Intermediate Hamiltonians for a harmonic trap with a Gaussian dimple in two dimensions

In the continuum in two dimensions, H = −½∇² + V(r) (ħ = 1, unit mass), with V(r) = r²/2 − 5e^(−8r²). Bound the lowest level E with |m| = 1 and with |m| = 2, by splitting off a solvable harmonic Hamiltonian H₀ and projecting the rest on N functions. Errors, in brackets, are relative to the kinetic energy.

Bounds are rounded outwards (lower ones down, upper ones up). Errors come from the printed numbers.

Write H = H₀ + W with W > 0. By Cauchy–Schwarz, W ≥ Σ|i⟩(B⁻¹)ᵢⱼ⟨j| for any N functions, where Bᵢⱼ = ⟨i|1/W|j⟩. Bazley takes H₀'s lowest eigenstates, so the levels are bounded below by those of an N×N matrix, but capped at the first level of H₀ that is left out. Ritz's upper bound uses ⟨i|W|j⟩ in place of B⁻¹. Integrals and eigenvalues are enclosed in interval arithmetic, and errors are measured from the middle of a validated node count's interval. The tables give that matrix's lowest eigenvalue, the cap, and the resulting bounds.

For |m| = 1, 1.92601 < E < 1.92602, with a kinetic energy near 1.08, and the next level is between 3.8848 and 3.8849, with a kinetic energy near 2.11. The base potential 0.5r² − 5.25 leaves W = 5.25 − 5e^(−8r²). H₀'s levels begin −3.25, −5/4 and 3/4, and its first two reduced radial functions are r^(3/2) e^(−r²/2) and (1 − r²/2)r^(3/2) e^(−r²/2). In the first, ⟨1/W⟩ ≈ 0.1940708, whose inverse 5.15276 replaces ⟨W⟩ = 1681/324 ≈ 5.18827. For N = 2, with normalized functions, B ≈ [[0.1940708, 0.004652638], [0.004652638, 0.1965377]] and B⁻¹ ≈ [[5.15568, −0.122051], [−0.122051, 5.09097]].
N | matrix's lowest | cap | lower | Ritz | lower, next level
1 | 1.9028 | −5/4 | −1.25 (294%) | 1.939 (1.2%) | −1.25 (243%)
2 | 1.8980 | 3/4 | 0.75 (109%) | 1.9353 (0.86%) | 0.75 (149%)
3 | 1.8968 | 2.75 | 1.896 (2.8%) | 1.9333 (0.67%) | 2.75 (54%)
4 | 1.8975 | 4.75 | 1.897 (2.7%) | 1.9318 (0.54%) | 3.838 (2.2%)
6 | 1.9015 | 8.75 | 1.901 (2.3%) | 1.9297 (0.34%) | 3.842 (2.0%)
The cap sets the lower bound on E at N = 1 and 2.

Lowering the base to 0.5r² − 8.2 makes W more nearly constant, but lowers the caps. In its lowest state, ⟨1/W⟩ ≈ 0.12309685, whose inverse 8.12368 replaces ⟨W⟩ = 3296/405 ≈ 8.13827. For N = 2, with normalized functions, B ≈ [[0.1230968, 0.001459357], [0.001459357, 0.1238235]] and B⁻¹ ≈ [[8.12482, −0.0957574], [−0.0957574, 8.07714]].
N | matrix's lowest | cap | lower | Ritz | lower, next level
1 | 1.92368 | −4.2 | −4.20 (567%) | 1.939 (1.2%) | −4.20 (383%)
2 | 1.92013 | −2.2 | −2.20 (382%) | 1.9353 (0.86%) | −2.20 (288%)
3 | 1.91855 | −0.2 | −0.20 (197%) | 1.9333 (0.67%) | −0.20 (194%)
4 | 1.91794 | 1.8 | 1.80 (12%) | 1.9318 (0.54%) | 1.80 (99%)
6 | 1.91824 | 5.8 | 1.9182 (0.72%) | 1.9297 (0.34%) | 3.871 (0.66%)
The cap sets the lower bound on E at N = 1, 2, 3 and 4.
The lowered base gives the better lower bound on E at N = 6.

For |m| = 2, 2.992731 < E < 2.992732, with a kinetic energy near 1.51, and the next level is between 4.98253 and 4.98254, with a kinetic energy near 2.52. With the base 0.5r² − 5.25, H₀'s levels begin −9/4, −1/4 and 7/4, and its first two reduced radial functions are r^(5/2) e^(−r²/2) and (1 − r²/3)r^(5/2) e^(−r²/2). In the first, ⟨1/W⟩ ≈ 0.190781, whose inverse 5.24161 replaces ⟨W⟩ = 15289/2916 ≈ 5.24314. For N = 2, with normalized functions, B ≈ [[0.1907809, 0.0004751691], [0.0004751691, 0.1912209]] and B⁻¹ ≈ [[5.24165, −0.0130251], [−0.0130251, 5.22959]].
N | matrix's lowest | cap | lower | Ritz | lower, next level
1 | 2.99161 | −1/4 | −0.25 (215%) | 2.99315 (0.028%) | −0.25 (208%)
2 | 2.99156 | 7/4 | 1.75 (82%) | 2.99309 (0.024%) | 1.75 (128%)
3 | 2.99155 | 3.75 | 2.9915 (0.082%) | 2.99305 (0.021%) | 3.75 (49%)
4 | 2.99155 | 5.75 | 2.9915 (0.082%) | 2.99301 (0.018%) | 4.9794 (0.12%)
6 | 2.99163 | 9.75 | 2.9916 (0.075%) | 2.99294 (0.014%) | 4.9795 (0.12%)
The cap sets the lower bound on E at N = 1 and 2.

Lowering the base to 0.5r² − 8.2 makes W more nearly constant, but lowers the caps. In its lowest state, ⟨1/W⟩ ≈ 0.12206493, whose inverse 8.192361 replaces ⟨W⟩ = 29864/3645 ≈ 8.19314. For N = 2, with normalized functions, B ≈ [[0.12206493, 0.00017622281], [0.00017622281, 0.12222572]] and B⁻¹ ≈ [[8.192378, −0.01181162], [−0.01181162, 8.181601]].
N | matrix's lowest | cap | lower | Ritz | lower, next level
1 | 2.992361 | −3.2 | −3.20 (410%) | 2.99315 (0.028%) | −3.20 (325%)
2 | 2.992308 | −1.2 | −1.20 (278%) | 2.99309 (0.024%) | −1.20 (245%)
3 | 2.992279 | 0.8 | 0.80 (145%) | 2.99305 (0.021%) | 0.80 (166%)
4 | 2.992265 | 2.8 | 2.80 (13%) | 2.99301 (0.018%) | 2.80 (87%)
6 | 2.992273 | 6.8 | 2.99227 (0.031%) | 2.99294 (0.014%) | 4.9813 (0.049%)
The cap sets the lower bound on E at N = 1, 2, 3 and 4.
The lowered base gives the better lower bound on E at N = 6.